Glauber dynamics of a lattice gas on the ruby lattice 3.4.6.4

Every site of the ruby lattice 3.4.6.4 (each site has 2 hexagon bonds and 2 triangle bonds) has a particle (●) or none (○). A configuration's weight has a factor 3 per hexagon bond with both ends occupied, 3/2 per triangle bond with both ends occupied and 1/4 per particle. At rate 1 each site is redrawn given the rest. Bound the generator's least nonzero decay rate Δ, for all large periodic systems whose sides are multiples of 6 cells.

All bounds and ranges are rounded outwards (lower limits down, upper ones up). The percentage width comes from the printed bounds.

Dobrushin's bound. A one-site difference between two coupled copies heals at rate 1. It spreads to a neighbour no faster than its influence, the total variation by which it changes that neighbour's law. So Δ ≥ 1 − Σ influence. Throughout, outside neighbours are treated as independent, even if shared or adjacent, which only adds cases. A site's law, as one neighbour (the partner) changes, with one row for each value of its odds:
other neighbours | odds ●:○ without the partner | P(●) if the partner is ●, ○ | influence
hexagon bond:
hexagon ●, triangle ●● | 27:16 | 81/97, 27/43 | 864/4171
hexagon ●, triangle ●○ | 9:8 | 27/35, 9/17 | 144/595
hexagon ●, triangle ○○ | 3:4 | 9/13, 3/7 | 24/91
hexagon ○, triangle ●● | 9:16 | 27/43, 9/25 | 288/1075
hexagon ○, triangle ●○ | 3:8 | 9/17, 3/11 | 48/187
hexagon ○, triangle ○○ | 1:4 | 3/7, 1/5 | 8/35
triangle bond:
hexagon ●●, triangle ● | 27:8 | 81/97, 27/35 | 216/3395
hexagon ●●, triangle ○ | 9:4 | 27/35, 9/13 | 36/455
hexagon ●○, triangle ● | 9:8 | 27/43, 9/17 | 72/731
hexagon ●○, triangle ○ | 3:4 | 9/17, 3/7 | 12/119
hexagon ○○, triangle ● | 3:8 | 9/25, 3/11 | 24/275
hexagon ○○, triangle ○ | 1:4 | 3/11, 1/5 | 4/55
With the largest influences rounded up, 1 − (2·0.268 + 2·12/119) gives Δ ≥ 0.262.

Pairs. Minus the generator is a sum H of projectors hₓ = 1 − (conditional average over site x), which commute unless adjacent, so H² ≥ H + Σ{h,h′} over bonds. Also {h,h′} ≥ −c(h + h′), with c the two sites' maximal correlation given the rest. The largest distinct values:
bond | their odds without each other | joint weights | c²
hexagon | 9:16, 9:16 | [[243,144], [144,256]] | 41472²/(387·400·387·400) = 0.0718
triangle | 3:4, 3:4 | [[27,24], [24,32]] | 288²/(51·56·51·56) = 144/14161
So the largest c on each bond equals the largest influence, and this gains nothing on Dobrushin.

The coefficient of h may depend on the other sites, which h leaves alone. An exact check shows {h,h′} + ah + a′h′ ≥ 0 with these a, listed by the site's odds without its partner, for partner ●, ○:
hexagon bond: 27:16 → 0.28, 0.19; 9:8 → 0.27, 0.23; 9:16 → 0.29, 0.25; 3:4 → 0.27, 0.26; 3:8 → 0.27, 0.26; 1:4 → 0.23, 0.27
triangle bond: 27:8 → 0.07, 0.06; 9:4 → 0.09, 0.08; 9:8 → 0.11, 0.1; 3:4 → 0.11, 0.1; 3:8 → 0.1, 0.09; 1:4 → 0.08, 0.08
Over its bonds, a site's a add up, for example, to 2·0.27 + 0.06 + 0.09 = 0.69 amid hexagon ●●, triangle ●○; 0.19 + 0.29 + 2·0.11 = 0.7 amid hexagon ●○, triangle ●●; 0.23 + 0.27 + 0.1 + 0.11 = 0.71 amid hexagon ●○, triangle ●○; 2·0.27 + 2·0.08 = 0.7 amid hexagon ●●, triangle ○○; 0.26 + 0.23 + 2·0.1 = 0.69 amid hexagon ●○, triangle ○○; 2·0.25 + 2·0.1 = 0.7 amid hexagon ○○, triangle ●●; 2·0.26 + 0.09 + 0.08 = 0.69 amid hexagon ○○, triangle ●○. The largest possible sum is 0.71, so Δ ≥ 0.29.

Clusters. A semidefinite program shares the products in H² among the bonds and the connected sets of k sites, so that each set's Σb{h,h′} + Σah is ≥ 0 for every boundary. Then Δ ≥ 1 − Σa, summed over the sets that contain a site.
k | shapes | boundary cases | Δ ≥ (each a constant) | Δ ≥ (each a depends on the neighbours) | unknowns in the latter | seconds
2 | 2 | 42 | 0.262 | 0.320 | 24 | 0.02
3 | 3 | 259 | 0.288 | 0.329 | 100 | 0.3
4 | 7 | 1645 | 0.312 | 0.333 | 273 | 24
Without the positive products of non-neighbours, k = 4 gives 0.329.

Upper bound. Δ ≤ ⟨H²⟩/⟨H⟩ for any test function. Take Σεₓuₓ, with u = 1, 0 on ●, ○ and ε of one sign. With dₓ = hₓuₓ, the ratio is 1 + 2Σ_bonds Re(ε*ε′)⟨dd′⟩/Σ_sites |ε|²⟨d²⟩. Each average lies between its extremes over all boundary conditions of a surrounding patch:
patch | ⟨d²⟩ | ⟨dd′⟩ hexagon | ⟨dd′⟩ triangle | Δ ≤
8 sites (0.02 s) | 0.19 to 0.216 | −0.0535 to −0.0445 | −0.0193 to −0.0153 | 0.447
10 sites (0.02 s) | 0.194 to 0.215 | −0.0529 to −0.0454 | −0.019 to −0.0157 | 0.432
14 sites (0.04 s) | 0.2 to 0.212 | −0.0526 to −0.0466 | −0.0186 to −0.0163 | 0.407
20 sites (0.9 s) | 0.203 to 0.212 | −0.0516 to −0.0488 | −0.0184 to −0.017 | 0.380
Per cell, the last is 1 + (−12·0.0488 − 12·0.017)/(6·0.212). So 0.333 ≤ Δ ≤ 0.380, a width of 12% of the upper bound.